Heisenberg chain of four spins with a staggered mode

With Pauli matrices X, Y, Z, and no cut-off on the quanta, whose energy is the unit,
H = h + a†a + gV(a + a†), g = 0.5,
h = 0.5(Z₁ + Z₂ + Z₃ + Z₄) + 0.25(X₁X₂ + Y₁Y₂ + Z₁Z₂ + X₂X₃ + Y₂Y₃ + Z₂Z₃ + X₃X₄ + Y₃Y₄ + Z₃Z₄),
V = Z₁ − Z₂ + Z₃ − Z₄.
Enclose the lowest energy E.

Bounds are rounded outwards (lower ones down, upper ones up). Gaps come from the printed numbers.

h has the lowest level −1.957. With |A|² = A†A, dropping |a + gV|² leaves h − 0.25V² ≥ −5.008, where
V² = 4 − 2(Z₁Z₂ − Z₁Z₃ + Z₁Z₄ + Z₂Z₃ − Z₂Z₄ + Z₃Z₄).
The bound ignores the commutators
C = [h, V] = i(X₁Y₂ − Y₁X₂ − X₂Y₃ + Y₂X₃ + X₃Y₄ − Y₃X₄),
D = [V, C] = −4(X₁X₂ + Y₁Y₂ + X₂X₃ + Y₂Y₃ + X₃X₄ + Y₃Y₄),
C†C = 6 − 2(Z₁Z₂ − X₁X₃ − Y₁Y₃ + Z₂Z₃ − X₂X₄ − Y₂Y₄ + Z₃Z₄) + 2(X₁Y₂X₃Y₄ − X₁Y₂Y₃X₄ − Y₁X₂X₃Y₄ + Y₁X₂Y₃X₄).

Eigenstates have ⟨[H, Va]⟩ = ⟨(C − V)a − gV²⟩ = 0. Adding cg times this and its adjoint turns the square into |a + g(1 − c)V − gcC|², and leaves h − g²[(1 + c²)V² − c(1 − c)D + c²C†C]. Its lowest level, a lower bound on E for any c, is at least −4.959 at c = 0.03, −4.935 at 0.05, −4.909 at 0.1, −4.965 at 0.15 and −5.117 at 0.2 (near the best of eleven values tried, 10 ms in all). For c = 0.1 the operator is
h − 0.2525V² + 0.0225D − 0.0025C†C = −1.025 + 0.5(Z₁ + Z₂ + Z₃ + Z₄) + 0.16(X₁X₂ + Y₁Y₂ + X₂X₃ + Y₂Y₃ + X₃X₄ + Y₃Y₄) + 0.76(Z₁Z₂ + Z₂Z₃ + Z₃Z₄) − 0.005(X₁X₃ + Y₁Y₃ + X₂X₄ + Y₂Y₄) − 0.505(Z₁Z₃ − Z₁Z₄ + Z₂Z₄) − 0.005(X₁Y₂X₃Y₄ − X₁Y₂Y₃X₄ − Y₁X₂X₃Y₄ + Y₁X₂Y₃X₄).

The adiabatic bound works with the coordinate q = (a + a†)/2 instead. The zero-point energy of an oscillator of frequency κ gives a†a ≥ (1 − κ²)q² − (1 − κ)/2, and what is left can be minimized at each q. The lowest level of h + qV is concave in q, so it lies above its chords, and its slope is at most 4 in size. At q = 0, ±0.4, …, ±2.4 it is at least −1.958, −2.658, −4.139, −5.686, −7.256, −8.836, −10.423. With κ = 0.05 the worst piece is −0.936 − 3.95q + 0.9975q² − 0.475, at q ≈ 1.980, so E ≥ −5.322. A finer and wider grid gives −5.322 at κ = 0.05, and a coherent state at q = 2 gives E ≤ −4.835.

Ritz gives −2.657 with 1 quantum, −3.393 with 2, −4.250 with 4, −4.784 with 8 and −4.8412026 with 16. From below, E ≥ x if every 16×16 pivot Fₙ = h + n − x − (n + 1)g²VFₙ₊₁⁻¹V is positive, where a completed square shows Fₙ ≥ n/2 for large n. With that and Ritz at 34 quanta, E is in [−4.8412120, −4.8412119] (70 ms). Relative to the shift from h's level (≈ 2.88) the gaps are 5.8% (square), 2.4% (commutator) and 17% (adiabatic).

uncertified means | h | V² | D | C†C
lowest level at c = 0 | −1.21 | 15.19 | 7.83 | 4.81
at c = 0.1 | −1.07 | 15.64 | 5.32 | 4.36
Ritz state, with ⟨a†a⟩ ≈ 3.9 | −0.92 | 15.81 | 2.91 | 11.99

As g varies, with the lower bounds on the left:
g | square | commutator (c) | adiabatic (κ) | E | coherent state
0.125 | −2.020 | −1.997 (0.25) | −2.033 (0.85) | [−1.983, −1.982] | −1.957
0.25 | −2.329 | −2.237 (0.2) | −2.454 (0.25) | [−2.120, −2.119] | −2.024
0.375 | −3.388 | −3.272 (0.15) | −3.616 (0.1) | [−3.162, −3.161] | −3.143
0.5 | −5.008 | −4.909 (0.1) | −5.322 (0.05) | [−4.842, −4.841] | −4.835
0.75 | −9.879 | −9.821 (0.05) | −10.288 (0.05) | [−9.792, −9.791] | −9.790
1 | −16.825 | −16.790 (0.03) | −17.273 (0) | [−16.774, −16.773] | −16.772